Kambe's coupling scheme for a Heisenberg magnet on a graph of six sites and eleven bonds

Site i has spin sᵢ and spin vector Sᵢ (ħ = 1). Find the lowest eigenvalue E₀, and the fields h at which the magnetization jumps when −hΣᵢ Sᵢᶻ is added, for
  (a) H = 6S₁·S₂ + 3S₁·S₄ + 3S₁·S₅ + 3S₁·S₆ + 3S₂·S₄ + 3S₂·S₅ + 3S₂·S₆ + 3S₃·S₄ + 3S₃·S₅ + 3S₃·S₆ + 2S₄·S₅, with spin 3/2 on sites 1, 2, 4 and 5; 1 on sites 3 and 6
  (b) H = S₁·S₂ + 3S₁·S₄ + 3S₁·S₅ + 3S₁·S₆ + 3S₂·S₄ + 3S₂·S₅ + 3S₂·S₆ + 3S₃·S₄ + 3S₃·S₅ + 3S₃·S₆ + 2S₄·S₅, with all spins 1/2
  (c) H = 2S₁·S₂ + S₁·S₄ + S₁·S₅ + S₁·S₆ + S₂·S₄ + S₂·S₅ + S₂·S₆ + S₃·S₄ + S₃·S₅ + S₃·S₆ − S₄·S₅, with all spins 1
  (d) H = 2S₁·S₂ + S₁·S₄ + S₁·S₅ + S₁·S₆ + S₂·S₄ + S₂·S₅ + S₂·S₆ + S₃·S₄ + S₃·S₅ + S₃·S₆ + S₄·S₅, with all spins 1

(a) Let A = S₁ + S₂, B = A + S₃, C = S₄ + S₅, D = C + S₆, S = B + D. Then
  H = 6S₁·S₂ + 2S₄·S₅ + 3B·D = 3A² − (3/2)B² + C² − (3/2)D² + (3/2)S² − 30.
These squares commute, a group of spin p has the square p(p + 1), and only the triangle rule ties their spins. For each spin of each group, keep the least sum of the terms within it, with the spins of its two parts that reach it:
  For A, spin 0 gives 0; 1 gives 6; 2 gives 18; 3 gives 36
  For B, spin 0 from (1, 1) gives 6; 1 from (0, 1) gives −3; 2 from (1, 1) gives 6 − 9 = −3; 3 from (2, 1) gives 18 − 18 = 0; 4 from (3, 1) gives 36 − 30 = 6
  For C, spin 0 gives 0; 1 gives 2; 2 gives 6; 3 gives 12
  For D, spin 0 from (1, 1) gives 2; 1 from (0, 1) gives −3; 2 from (1, 1) gives 2 − 9 = −7; 3 from (2, 1) gives 6 − 18 = −12; 4 from (3, 1) gives 12 − 30 = −18
  For S, spin 0 from (3, 3) gives −12; 1 from (3, 4) gives −18 + 3 = −15; 2 from (2, 4) gives −3 − 18 + 9 = −12; 3 from (1, 4) gives −3 − 18 + 18 = −3; 4 from (1, 4) gives −3 − 18 + 30 = 9; 5 from (1, 4) gives −3 − 18 + 45 = 24; 6 from (2, 4) gives −3 − 18 + 63 = 42; 7 from (3, 4) gives −18 + 84 = 66; 8 from (4, 4) gives 6 − 18 + 108 = 96

So E₀ = −15 − 30 = −45, at total spin 1. Minimizing each square separately would give −90, 100% too low. The slopes of the lower convex hull of the last line are the fields: the magnetization jumps to 2 at h = 3, to 3 at h = 9, to 4 at h = 12, to 5 at h = 15, to 6 at h = 18, to 7 at h = 24 and to 8 at h = 30.

(b) With the same groups,
  H = S₁·S₂ + 2S₄·S₅ + 3B·D = (1/2)A² − (3/2)B² + C² − (3/2)D² + (3/2)S² − 9/4.
The least partial sums are
  For A, spin 0 gives 0; 1 gives 1
  For B, spin 1/2 from (0, 1/2) gives −9/8; 3/2 from (1, 1/2) gives 1 − 45/8 = −37/8
  For C, spin 0 gives 0; 1 gives 2
  For D, spin 1/2 from (0, 1/2) gives −9/8; 3/2 from (1, 1/2) gives 2 − 45/8 = −29/8
  For S, spin 0 from (3/2, 3/2) gives −37/8 − 29/8 = −33/4; 1 from (3/2, 3/2) gives −37/8 − 29/8 + 3 = −21/4; 2 from (3/2, 3/2) gives −37/8 − 29/8 + 9 = 3/4; 3 from (3/2, 3/2) gives −37/8 − 29/8 + 18 = 39/4

So E₀ = −33/4 − 9/4 = −21/2, at total spin 0. Minimizing each square separately would give −27/2, 29% too low. The magnetization jumps to 1 at h = 3, to 2 at h = 6 and to 3 at h = 9.

(c) With the same groups,
  H = 2S₁·S₂ − S₄·S₅ + B·D = A² − (1/2)B² − (1/2)C² − (1/2)D² + (1/2)S² − 2.
The least partial sums are
  For A, spin 0 gives 0; 1 gives 2; 2 gives 6
  For B, spin 0 from (1, 1) gives 2; 1 from (0, 1) gives −1; 2 from (1, 1) gives 2 − 3 = −1; 3 from (2, 1) gives 6 − 6 = 0
  For C, spin 0 gives 0; 1 gives −1; 2 gives −3
  For D, spin 0 from (1, 1) gives −1; 1 from (2, 1) gives −3 − 1 = −4; 2 from (2, 1) gives −3 − 3 = −6; 3 from (2, 1) gives −3 − 6 = −9
  For S, spin 0 from (3, 3) gives −9; 1 from (2, 3) gives −1 − 9 + 1 = −9; 2 from (1, 3) gives −1 − 9 + 3 = −7; 3 from (1, 3) gives −1 − 9 + 6 = −4; 4 from (1, 3) gives −1 − 9 + 10 = 0; 5 from (2, 3) gives −1 − 9 + 15 = 5; 6 from (3, 3) gives −9 + 21 = 12

So E₀ = −9 − 2 = −11, at total spin 0 or 1. Minimizing each square separately would give −17, 55% too low. The magnetization jumps to 2 at h = 2, to 3 at h = 3, to 4 at h = 4, to 5 at h = 5 and to 6 at h = 7.

(d) With the same groups,
  H = 2S₁·S₂ + S₄·S₅ + B·D = A² − (1/2)B² + (1/2)C² − (1/2)D² + (1/2)S² − 6.
The least partial sums are
  For A, spin 0 gives 0; 1 gives 2; 2 gives 6
  For B, spin 0 from (1, 1) gives 2; 1 from (0, 1) gives −1; 2 from (1, 1) gives 2 − 3 = −1; 3 from (2, 1) gives 6 − 6 = 0
  For C, spin 0 gives 0; 1 gives 1; 2 gives 3
  For D, spin 0 from (1, 1) gives 1; 1 from (0, 1) gives −1; 2 from (1, 1) gives 1 − 3 = −2; 3 from (2, 1) gives 3 − 6 = −3
  For S, spin 0 from (2, 2) gives −1 − 2 = −3; 1 from (2, 3) gives −1 − 3 + 1 = −3; 2 from (1, 3) gives −1 − 3 + 3 = −1; 3 from (1, 3) gives −1 − 3 + 6 = 2; 4 from (1, 3) gives −1 − 3 + 10 = 6; 5 from (2, 3) gives −1 − 3 + 15 = 11; 6 from (3, 3) gives −3 + 21 = 18

So E₀ = −3 − 6 = −9, at total spin 0 or 1. Minimizing each square separately would give −18, 100% too low. The magnetization jumps to 2 at h = 2, to 3 at h = 3, to 4 at h = 4, to 5 at h = 5 and to 6 at h = 7.